Sums of squares for a spin-½ chain with XIX, XZ and Z terms

Each site n ∈ ℤ has a spin ½, with Pauli matrices Xₙ, Yₙ, Zₙ, and

H = Σₙ [XₙXₙ₊₂ + XₙZₙ₊₁ − 1.5 Zₙ].

Bound the ground-state energy per site, e, by writing H as a constant plus squares.

Bounds are rounded outwards (lower ones down, upper ones up). Gaps come from the printed numbers, unless stated otherwise.

Term by term, e ≥ −3.5. Anticommuting terms do better, with a term shared among its translates where that helps: (X₁X₃ − 1.5Z₁)² = 3.25 and (0.5X₁Z₂ + 0.5X₂Z₃)² = 0.5, so e ≥ −√3.25 − √0.5 ≥ −2.510.

A square A†A has a nonnegative mean, and a Pauli string's lies in [−1, 1]. Write ≃ for equality once summed over translates.
A = 4 + X₃ − 3Z₃ + 2X₂Z₃ + 2X₁X₃ has A†A = 34 + 4X₁ − 12X₂ + 8X₃ − 24Z₃ + 16X₂Z₃ + 16X₁X₃ ≃ 34 − 24Z₁ + 16X₁Z₂ + 16X₁X₃.
The summand of H is then ≃ 0.0625 A†A − 2.125, so e ≥ −2.125.

A better choice:
B = 5 + 10X₁X₃ + 9iX₁Y₃ + 9iY₁X₃ − 10Y₁Y₃ + 5Z₁Z₃ has B†B = 412 − 360Z₁ − 360Z₃ + 200X₁X₃ − 200Y₁Y₃ + 412Z₁Z₃ ≃ 412 − 720Z₁ + 200X₁X₃ − 200Y₁Y₃ + 412Z₁Z₃.
C = 9 + 4X₁Z₂ − 3Z₁X₂ + 3X₂Z₃ + 4Z₂X₃ + 3X₁X₃ + 2Y₁Y₃ − 8Z₁Z₃ has C†C = 208 + 96X₁Z₂ − 24Y₁Y₂ − 102Z₁X₂ + 102X₂Z₃ + 24Y₂Y₃ + 96Z₂X₃ + 118X₁X₃ + 84Y₁Y₃ − 174Z₁Z₃ ≃ 208 + 198X₁Z₂ − 6Z₁X₂ + 118X₁X₃ + 84Y₁Y₃ − 174Z₁Z₃.
The summand of H is then ≃ 0.00208 B†B + 0.00494 C†C − 1.88448 − 0.0024 Z₁ + 0.02188 X₁Z₂ + 0.02964 Z₁X₂ + 0.00108 X₁X₃ + 0.00104 Y₁Y₃ + 0.0026 Z₁Z₃, so e ≥ −1.94312, after subtracting the sizes of the leftover strings.

A better choice:
D = 12 − 10Z₃ + 4X₃Z₄ − 4Y₁Y₃ + Z₁Z₃ + 5X₃X₅ has D†D = 302 − 20Z₁ − 240Z₃ + 96X₃Z₄ + 40Z₄X₅ + 8X₁X₃ − 96Y₁Y₃ + 24Z₁Z₃ + 120X₃X₅ ≃ 302 − 260Z₁ + 96X₁Z₂ + 40Z₁X₂ + 128X₁X₃ − 96Y₁Y₃ + 24Z₁Z₃.
E = 4 + 10X₁X₃ + 9iX₁Y₃ + 9iY₁X₃ − 10Y₁Y₃ + 4Z₁Z₃ has E†E = 394 − 360Z₁ − 360Z₃ + 160X₁X₃ − 160Y₁Y₃ + 394Z₁Z₃ ≃ 394 − 720Z₁ + 160X₁X₃ − 160Y₁Y₃ + 394Z₁Z₃.
F = 12 + 6X₁Z₂ − 7Z₁X₂ + 7X₂Z₃ + 6Z₂X₃ + 8X₁X₃ + 5Y₁Y₃ − 9Z₁Z₃ has F†F = 484 + 240X₁Z₂ − 84Y₁Y₂ − 294Z₁X₂ + 294X₂Z₃ + 84Y₂Y₃ + 240Z₂X₃ + 354X₁X₃ + 264Y₁Y₃ − 394Z₁Z₃ ≃ 484 + 534X₁Z₂ − 54Z₁X₂ + 354X₁X₃ + 264Y₁Y₃ − 394Z₁Z₃.
The summand of H is then ≃ 0.00184 D†D + 0.00141 E†E + 0.00152 F†F − 1.8469 − 0.0064 Z₁ + 0.01168 X₁Z₂ + 0.00848 Z₁X₂ + 0.0008 X₁X₃ + 0.00096 Y₁Y₃ − 0.00082 Z₁Z₃, so e ≥ −1.87604, after subtracting the sizes of the leftover strings.

Matrix-product states of bond dimension χ give e ≤ −1.715 (χ = 2), −1.7711 (χ = 4) and −1.7714 (χ = 8 to 32). From its unrounded means, the best has ⟨D†D⟩ = 12, ⟨E†E⟩ = 11 and ⟨F†F⟩ = 31.6. With their weights these contribute 0.022 + 0.016 + 0.048 = 0.086 to its excess of about 0.105 over −1.87604, and the leftover strings the rest. The best product state found has −1.6431, which puts the correlation energy at about 0.1283. Gaps to −1.7714 below are fractions of that.

A semidefinite program finds the best squares built from all strings, of limited length, in a window of sites, with leftover terms of H bounded by their size:

most factors | most sites spanned | window | strings | e ≥ | gap | time
1 | 1 | 4 | 13 | −2.326 | 432% | 0.02 s
1 | 1 | 12 | 37 | −2.309 | 419% | 0.04 s
2 | 2 | 4 | 40 | −1.889 | 92% | 0.04 s
2 | 2 | 10 | 112 | −1.806 | 27% | 0.4 s
2 | 3 | 6 | 100 | −1.798 | 21% | 0.3 s
3 | 3 | 4 | 112 | −1.872 | 78% | 0.2 s
3 | 3 | 6 | 208 | −1.795 | 18% | 2 s
2 | 3 | 10 | 184 | −1.7783 | 5.4% | 2 s

So −1.7783 ≤ e ≤ −1.7714. The lower bound comes from the row (2, 3, 10), by a separate certificate that is not printed. The row (2, 3, 6) falls from −1.798 to −1.801 when the squares may not use XₙXₙ₊₁ anywhere, −1.801 without Xₙ, −1.800 without Yₙ, −1.800 without XₙYₙ₊₁, −1.799 without XₙXₙ₊₂, −1.799 without YₙXₙ₊₂ and −1.799 without YₙXₙ₊₁. Dropping the identity alone widens its unrounded gap by under 2%. Other strings, which it uses no more than these, were not tested.

uncertified mean | best row's optimum | trial state
XₙXₙ₊₂ | −0.287 | −0.246
XₙZₙ₊₁ | −0.201 | −0.203
Zₙ | 0.860 | 0.882
ZₙXₙ₊₁ | −0.160 | −0.179
YₙYₙ₊₂ | 0.237 | 0.239
ZₙZₙ₊₂ | 0.808 | 0.837